Quantum bond vibrations in a C₂₅H₁₅⁻ skeleton with six six-membered rings

In a Su–Schrieffer–Heeger model without Coulomb terms, 26 π electrons in all, each of spin ½, move on 25 carbon atoms, bonded along 1–2–3–4–5–6–1, 3–10–11–12–13–14–15–16–17–18–19–20–21–16, 4–7–8–9–10, 8–17, 9–14, 12–25–24–23–22–13. The one-electron matrix h has −t on each of the 30 bonds, and each t is the coordinate of its own untruncated oscillator, with the potential (t − 1)²/κ and the quantum ω. In units of an unstrained bond's hopping, κ = 0.5 and ω = 0.1. Enclose the ground energy E, counted from the free oscillators' zero-point energy.

Bounds are rounded outwards (lower ones down, upper ones up), and both terms of a bond's energy are rounded so as to lower it. The tables' gaps come from the printed numbers.

At t = 1, det(x + h) = x(x⁸ − 9x⁶ + 25x⁴ − 25x² + 7)²(x⁸ − 12x⁶ + 43x⁴ − 55x² + 22). The occupied Hückel levels are −2.606, −2.200, −2.200, −1.753, −1.534, −1.534, −1.169, −1.163, −1.163, −0.879, −0.674, −0.674, 0, which before rounding give −35.096. A Lewis structure that doubles 2–3, 4–7, 5–6, 8–9, 10–11, 12–25, 13–22, 14–15, 16–21, 17–18, 19–20, 23–24, at t = 1.5, gives E ≤ −12·2.5 = −30.

At any geometry the electrons' energy is at least −tr|X| + μ, with X = h − μ, and tr|X| ≤ tr(A + XA⁻¹X)/2 for every matrix A > 0. That is quadratic in the t's, so H lies above a set of softened harmonic oscillators. For μ = 0 and a diagonal A, each atom adds −A/2. A bond gains −ct², with c the mean of 1/A on its two atoms, and its ground energy is −c/(1 − κc) + (ω/2)(√(1 − κc) − 1).
A = 2.1, as in McClelland's bound, gives E ≥ −25·1.05 − 30(0.625 + 0.0064) = −45.192. Better, take A = 1.9 on the 15 atoms with two bonds and 2.3 on the ten atoms with three bonds:
nine bonds of type 2–2: c = 10/19, 1 − κc = 14/19, energy −0.7143 − 0.0071
twelve bonds of type 2–3: c = 210/437, 1 − κc = 332/437, energy −0.6326 − 0.0065
nine bonds of type 3–3: c = 10/23, 1 − κc = 18/23, energy −0.5556 − 0.0058
So E ≥ −(15·1.9 + 10·2.3)/2 − 9·0.7214 − 12·0.6391 − 9·0.5614 = −44.9644.

From above, relaxing the bonds to t = 1 + κp, with p the bond order, moves the levels to −3.31, −2.84, −2.84, −2.30, −2.00, −2.00, −1.52, −1.50, −1.50, −1.15, −0.91, −0.91, 0, at an elastic cost of 5.235. From the unrounded levels, that determinant gives E ≤ −40.323, and mixing in states with one phonon and one electron–hole pair gives E ≤ −40.400 (40 ms). The unrounded levels' HOMO–LUMO gap goes from 0.674 to 0.910. The tables give upper minus lower bound relative to the upper bound's gain over Hückel, here 5.304. The choice A = |X|, with μ at the Fermi level, makes the inequality exact at one geometry. At the relaxed one its diagonal is 1.76, 1.73, 2.00, 2.07, 1.70, 1.77, 1.62, 2.03, 1.98, 2.03, 1.62, 2.07, 2.00, 2.03, 1.62, 2.07, 2.00, 1.73, 1.76, 1.77, 1.70, 1.73, 1.76, 1.77, 1.70. The first two rows are worked above, and each later bound is a separate certificate with a full matrix A.
A | E ≥ | gap
a number | −45.192 | 90%
by number of bonds | −44.9644 | 86%
|X| with every t ≈ 1.29 | −40.703 | 5.7%
|X| at the relaxed geometry | −40.650 | 4.7%
optimized (70 ms) | −40.635 | 4.4%

At the relaxed geometry the comparison potential touches the true one and is convex, so for classical nuclei that geometry is the global minimum (to 10⁻⁶ in energy). The optimized A leaves frequencies of 0.70 to 0.88 times ω. Against the determinant it loses 0.312, 1.9% of that in the potential's minimum and 98.1% in zero-point energy, while the phonon admixture gains 0.077. Uncertified:
bonds | Hückel p | relaxed t | mean t in the lower bound
1–2, 18–19, 22–23 | 0.69 | 1.35 | 1.35
1–6, 19–20, 23–24 | 0.62 | 1.30 | 1.30
2–3, 13–22, 17–18 | 0.60 | 1.30 | 1.30
3–4, 12–13, 16–17 | 0.52 | 1.27 | 1.26
3–10, 8–17, 13–14 | 0.45 | 1.22 | 1.22
4–5, 12–25, 16–21 | 0.56 | 1.27 | 1.27
4–7, 11–12, 15–16 | 0.55 | 1.27 | 1.27
5–6, 20–21, 24–25 | 0.71 | 1.36 | 1.36
7–8, 10–11, 14–15 | 0.63 | 1.32 | 1.32
8–9, 9–10, 9–14 | 0.52 | 1.26 | 1.26

one change | range of relaxed t | E ≥, relaxed A | E ≥, optimized A | E ≤ | gap
ω = 0.03 | as above | −40.422 | −40.419 | −40.347 | 1.4%
ω = 0.3 | as above | −41.302 | −41.225 | −40.530 | 13%
ω = 0.5 | as above | −41.954 | −41.785 | −40.637 | 21%
ω = 1 | as above | −43.584 | −43.098 | −40.848 | 39%
κ = 0.1 | 1.04 to 1.07 | −36.214 | −36.212 | −36.159 | 5.0%
κ = 0.2 | 1.09 to 1.14 | −37.327 | −37.322 | −37.221 | 4.8%
κ = 0.3 | 1.13 to 1.22 | −38.437 | −38.429 | −38.281 | 4.6%
κ = 1.2 | 1.49 to 1.89 | −48.370 | −48.309 | −47.806 | 4.0%
κ = 1.5 | 1.60 to 2.13 | unstable | −51.595 | −50.982 | 3.9%